Casimir bounds for Cr₁₄ as a polyhedron of 2 triangles, 6 quadrilaterals and 2 heptagons

All 14 sites are Cr³⁺ (s = 3/2). H = Σ J Sᵢ·Sⱼ over 22 bonds (model values, cm⁻¹):
J = 8 on the path 1–2–…–14, 1–13, 1–14, 2–5, 3–13, 4–7, 6–8, 6–10, 9–12, 11–14
Bound E₀, the lowest of its 2.7×10⁸ energies, by splitting H into solvable pieces.

Bounds are rounded outwards (lower ones down, upper ones up). Gaps, the slack and its shares come from the printed numbers.

If H is a sum of pieces, E₀ is at least the sum of their lowest eigenvalues. S(A) sums the spins on the sites A, so S(A)² = Σ s(s+1) + 2Σ Sᵢ·Sⱼ. Two such spins of sizes a and b, coupled to c (written a ⊗ b → c), have S(A)·S(B) = [c(c+1) − a(a+1) − b(b+1)]/2. Images are under the 4 symmetries generated by (1 7)(2 4)(3 5)(6 13)(8 14)(9 11)(10 12) and (1 8)(2 9)(3 10)(4 11)(5 12)(6 13)(7 14).

Minimizing each bond, E₀ ≥ −22×8×(3/2)×(3/2 + 1) = −660. That would need S₆·S(5,7,8,10) = −4×3.75 = −15, below its minimum −10.5.

A star is a site with some of its neighbours. A linear program shares the couplings among stars:
  4 S₆·S(5,7,8,10) ≥ −4×(3/2)×(6 + 1) = −42; likewise S₁₃·S(1,3,12,14)
  4 S₁·S(2,13,14) ≥ −4×(3/2)×(9/2 + 1) = −33; likewise S₇·S(4,6,8), S₈·S(6,7,9) and S₁₄·S(1,11,13)
  4 S₂·S(1,3,5) ≥ −4×(3/2)×(9/2 + 1) = −33; likewise S₄·S(3,5,7), S₉·S(8,10,12) and S₁₁·S(10,12,14)
  4 S₃·S(2,4,13) ≥ −4×(3/2)×(9/2 + 1) = −33; likewise S₅·S(2,4,6), S₁₀·S(6,9,11) and S₁₂·S(9,11,13)
Pairs in several pieces get their full J: 2×4 = 8 on 1–2, 1–13, 1–14, 2–3, 2–5, 3–13 (and pairs equivalent by symmetry). So E₀ ≥ −2×42 − 4×33 − 4×33 − 4×33 = −480. No weights do better: ⟨Sᵢ·Sⱼ⟩ = −2.25 on 1–2, 2–3, 3–13, 4–5, 4–7, 5–6, 6–10, 8–9, 9–10, 11–12, 11–14, 12–13; −3 on 1–13, 1–14, 6–7, 6–8, 7–8, 13–14; −3.75 on 2–5, 3–4, 9–12, 10–11 obeys all such inequalities at this energy. But it makes S(1,13,14)² = 11.25 + 2×(−3×3) = −6.75, below its minimum 0.75.

Adding triangles:
  8 S₂·S(1,3,5) ≥ −8×(3/2)×(9/2 + 1) = −66; likewise S₄·S(3,5,7), S₉·S(8,10,12) and S₁₁·S(10,12,14)
  4 S(1,13,14)² ≥ 4×(1/2)×(3/2) = 3; likewise S(6,7,8)²
  8 S₆·S(5,10) ≥ −8×(3/2)×(3 + 1) = −48; likewise S₁₃·S(3,12)
Subtract the squares' s(s+1) terms, 24×3.75 = 90. So E₀ ≥ −4×66 + 2×3 − 2×48 − 90 = −444. Bicliques such as S(1,3)·S(2,13) gain nothing.

S(A)², S(B)² and S(A)·S(B) commute, so mixed pieces are solvable too, bonded or not:
  −2 S(1,14)·S(3,12,13) + 0.95 S(1,14)² + 0.65 S(3,12,13)² is least at 3 ⊗ 9/2 → 15/2: −2×13.5 + 0.95×12 + 0.65×24.75 = 0.4875 [2 images]
  6.7 S₆·S(5,7,8,10) + S(5,7,8,10)² is least at 3/2 ⊗ 5 → 7/2: 6.7×(−9) + 30 = −30.3 [2 images]
  8 S₂·S(1,3,5) ≥ −8×(3/2)×(9/2 + 1) = −66; likewise S₄·S(3,5,7), S₉·S(8,10,12) and S₁₁·S(10,12,14)
  3.3 S₆·S(7,8) + 2.05 S(7,8)² is least at 3/2 ⊗ 1 → 1/2: 3.3×(−2.5) + 2.05×2 = −4.15 [2 images]
  −3.3 S₃·S₁₂ ≥ −3.3×(3/2)×(3/2) = −7.425; likewise S₅·S₁₀
Pairs in several pieces get their full J: 2 − 2 = 0 on 1–3, 1–12; 6.7 + 3.3 − 2 = 8 on 1–13; 4.1 + 2 + 1.9 = 8 on 1–14; 2 + 1.3 − 3.3 = 0 on 3–12; 6.7 + 1.3 = 8 on 3–13 (and pairs equivalent by symmetry). Subtract the squares' s(s+1) terms, 23.9×3.75 = 89.625. So E₀ ≥ 2×0.4875 − 2×30.3 − 4×66 − 2×4.15 − 2×7.425 − 89.625 = −436.4.

Any state's mean energy bounds E₀ from above. A collinear state with 2, 4, 6, 9, 11, 13 down frustrates 1–14, 7–8 and gives −20×18 + 2×18 = −324. In a coupled state Sᵢ acts as gᵢS(A) (projection theorem), with g = 1 at first. Joining A to B adds the energy K times the product S(A)·S(B), where K = Σ J gᵢgⱼ over the bonds between them:
  Align S(1,3,5) to 9/2: g = 1/3.
  Align S(6,13) to 3: g = 1/2.
  Align S(8,10,12) to 9/2: g = 1/3.
  S(1,3,5) with S₂, 9/2 ⊗ 3/2 → 3: product (12 − 24.75 − 3.75)/2 = −8.25, K = 3×8×(1/3) = 8, energy −66; g scales by (24.75 − 8.25)/12 = 11/8 and −3/8.
  S(8,10,12) with S₉, 9/2 ⊗ 3/2 → 3: product (12 − 24.75 − 3.75)/2 = −8.25, K = 3×8×(1/3) = 8, energy −66; g scales by (24.75 − 8.25)/12 = 11/8 and −3/8.
  S(8,9,10,12) with S₁₄, 3 ⊗ 3/2 → 9/2: product (24.75 − 12 − 3.75)/2 = 4.5, K = 0, energy 0; g scales by (12 + 4.5)/24.75 = 2/3 and 1/3.
  S(1,2,3,5) with S₇, 3 ⊗ 3/2 → 9/2: product (24.75 − 12 − 3.75)/2 = 4.5, K = 0, energy 0; g scales by (12 + 4.5)/24.75 = 2/3 and 1/3.
  S(1,2,3,5,7) with S₄, 9/2 ⊗ 3/2 → 3: product (12 − 24.75 − 3.75)/2 = −8.25, K = 2×8×(11/36) + 8×(1/3) = 68/9, energy −187/3; g scales by (24.75 − 8.25)/12 = 11/8 and −3/8.
  S(8,9,10,12,14) with S₁₁, 9/2 ⊗ 3/2 → 3: product (12 − 24.75 − 3.75)/2 = −8.25, K = 2×8×(11/36) + 8×(1/3) = 68/9, energy −187/3; g scales by (24.75 − 8.25)/12 = 11/8 and −3/8.
  S(1…5,7) with S(8…12,14), 3 ⊗ 3 → 6: product (42 − 12 − 12)/2 = 9, K = 2×8×(121/288)×(11/24) = 1331/432, energy 1331/48; g scales by 1/2 and 1/2.
  S(1…5,7…12,14) with S(6,13), 6 ⊗ 3 → 3: product (12 − 42 − 12)/2 = −21, K = 6×8×(121/576)×(1/2) + 2×8×(11/48)×(1/2) = 6.875, energy −144.375.
So E₀ ≤ −2×66 − 2×187/3 + 1331/48 − 144.375 = −373.3125, with S = 3.

method | certified E₀ | relative gap to −395.59
22 bonds | ≥ −660.00 | 67%
+ 70 stars | ≥ −480.00 | 21%
+ 2 triangles | ≥ −444.00 | 12%
+ 6 bicliques | ≥ −444.00 | 12%
12 pieces as above | ≥ −436.40 | 10%
best mixed pieces found on pairs, ≤ 6 connected sites, stars or bicliques (0.2 s) | ≥ −435.81 | 10%
SDP, ⟨O†O⟩ ≥ 0 for O linear in the spins (28 moments, <0.1 s) | ≥ −550.17 | 39%
SDP, O quadratic (1127 moments, 2 s) | ≥ −400.99 | 1.4%
collinear | ≤ −324.00 | 18%
coupled | ≤ −373.31 | 5.6%
matrix-product state (80 multiplets kept, S = 1, 4 s) | ≤ −395.59 | 0

Uncertified ⟨Sᵢ·Sⱼ⟩, averaged over images, in the matrix-product state (coupled state in brackets): −2.55 (−2.75) on 1–2, −1.62 (−2.31) on 1–13, −1.15 (1.73) on 1–14, −2.63 (−2.64) on 2–3, −2.57 (−2.64) on 2–5, −2.43 (−2.21) on 3–13. The last split's slack, −395.59 + 436.4 = 40.81, divides among its pieces by how far their means in that state (from unrounded correlations) exceed their minima:
piece | mean | minimum | share with images
8 S₂·S(1,3,5) | −61.96 | −66 | 40%
−2 S(1,14)·S(3,12,13) + 0.95 S(1,14)² + 0.65 S(3,12,13)² | 4.9 | 0.4875 | 22%
3.3 S₆·S(7,8) + 2.05 S(7,8)² | −0.002 | −4.15 | 20%
−3.3 S₃·S₁₂ | −4.95 | −7.425 | 12%
6.7 S₆·S(5,7,8,10) + S(5,7,8,10)² | −29.04 | −30.3 | 6%